How much charge puts NHe⁸⁺'s 1sσ level at −28.125?

An electron in ℝ³ has H = −½Δ − λ(7/r_A + 2/r_B) in atomic units, with A and B fixed 0.4 apart. 1sσ is the lowest level with axial angular momentum 0. We enclose the coupling λ at which its energy is −28.125.

Bounds are rounded outwards (lower ones down, upper ones up), and the denominator ⟨P·WP⟩ is rounded down. Gaps come from the printed bounds.

Put ξ = (r_A+r_B)/0.4, η = (r_B−r_A)/0.4 and ψ = e^(−1.5ξ)P(ξ,η). Times 2r_Ar_B, the equation becomes LP = λWP, with W = 3.6ξ + 2η ≥ 1.6 and
LP = −(ξ²−1)(P_ξξ − 3P_ξ) − 2ξ(P_ξ − 1.5P) − (1−η²)(P_ηη − 2.25P) + 2ηP_η.
L is symmetric for the weight e^(−3ξ), under which ξ and η are independent, with ⟨ξ⟩ = 4/3, ⟨ξ²⟩ = 17/9, ⟨η²⟩ = 1/3, ⟨η⁴⟩ = 1/5, ⟨η⁶⟩ = 1/7, ⟨η⁸⟩ = 1/9 and ⟨η¹⁰⟩ = 1/11.

λ is the lowest eigenvalue of this problem, and Temple's bound needs a floor ρ under the second. The values of 1/λ are the eigenvalues of the attraction relative to −½Δ + 28.125. For one charge Z they are (2/15)Z times 1 (once), 1/2, 1/3, …, from hydrogen's levels at m = 0. By Weyl's inequality, the sum's second is at most A's second plus B's first. So 1/λ₂ ≤ (14/15)(1/2) + (4/15)(1), and ρ = 15/11 will do. Adding the two top ones already gives λ ≥ 5/6.

L acts as
L(1) = 2.25 + 3ξ − 2.25η²,
L(η) = 4.25η + 3ξη − 2.25η³,
L(η²) = −2 + 8.25η² + 3ξη² − 2.25η⁴,
L(η³) = −6η + 14.25η³ + 3ξη³ − 2.25η⁵,
so P = 6 + 7η + 5η² + 2η³ has LP = 3.5 + 18ξ + 17.75η + 21ξη + 27.75η² + 15ξη² + 12.75η³ + 6ξη³ − 11.25η⁴ − 4.5η⁵ and WP = 21.6ξ + 12η + 25.2ξη + 14η² + 18ξη² + 10η³ + 7.2ξη³ + 4η⁴.
Then ⟨P·LP⟩/⟨P·WP⟩ ≈ 487.076/500.137, the mean, is between 0.9738 and 0.9739, so λ ≤ 0.9739. The residual f = LP − 0.97WP is
3.5 − 2.952ξ + 6.11η − 3.444ξη + 14.17η² − 2.46ξη² + 3.05η³ − 0.984ξη³ − 15.13η⁴ − 4.5η⁵.
Averaged over η, f² is about 40.632 − 55.815ξ + 20.213ξ², and its exact coefficients give ⟨f²⟩ ≤ 4.40. The variance is at most ⟨f²/W⟩/⟨P·WP⟩, and W ≥ 1.6 puts that under 4.40/(1.6×500.137) ≤ 0.00550. Temple's bound, mean − variance/(ρ − mean), is λ ≥ 0.9738 − 0.00550/(15/11 − 0.9739) ≥ 0.959.

Goerisch's device recovers what W ≥ 1.6 wastes: for any polynomial w, ⟨f²/W⟩ ≤ 2⟨fw⟩ − ⟨Ww²⟩ + ⟨(f−Ww)²⟩/1.6. From 2.75 at w = 0, the best w of degrees (0,1) in ξ and η gives 2.74 (λ ≥ 0.9597), (1,2) gives 1.48 (λ ≥ 0.9662), (1,4) gives 0.860 (λ ≥ 0.9693), (2,6) gives 0.773 (λ ≥ 0.9698) and (4,8) gives 0.760 (λ ≥ 0.9699).

At w = 0, dropping any term but the 6 from 6 + 7η + 5η² + 2η³ leaves [0.21, 1.09] without 7η, [0.49, 1.02] without 5η² and [0.906, 0.979] without 2η³.

Lehmann's method maximizes Temple's bound over all P of given degrees in ξ and η, still with ρ = 15/11. The small w has the same degrees as P, and the large w, which the gap refers to, one more in ξ and two more in η. Each row raises whichever degree turns out to help more.
degrees | λ ≥ (small w) | λ ≥ (large w) | λ ≤ | gap/λ | time
(0,0) | none | 0.665 | 1.146 | 49% | 3 ms
(0,1) | 0.717 | 0.889 | 1.009 | 12% | 4 ms
(0,2) | 0.931 | 0.956 | 0.977 | 2.2% | 8 ms
(0,3) | 0.9626 | 0.9698 | 0.9737 | 0.40% | 10 ms
(1,3) | 0.9694 | 0.9713 | 0.9731 | 0.19% | 30 ms
(1,4) | 0.97244 | 0.97274 | 0.97292 | 0.019% | 50 ms
(2,4) | 0.972712 | 0.972817 | 0.972899 | 0.0084% | 0.1 s
(2,5) | 0.9728655 | 0.9728844 | 0.9728943 | 0.0010% | 0.1 s
(3,5) | 0.9728864 | 0.9728907 | 0.9728938 | 0.00032% | 0.2 s

By scaling, charges 7 and 2 at the distance 0.4λ have the energy (−28.125)/λ². By the virial theorem, distance times energy falls as they part, so NHe⁸⁺ at 0.4 has 1sσ below (−28.125)/0.972894 ≤ −28.90.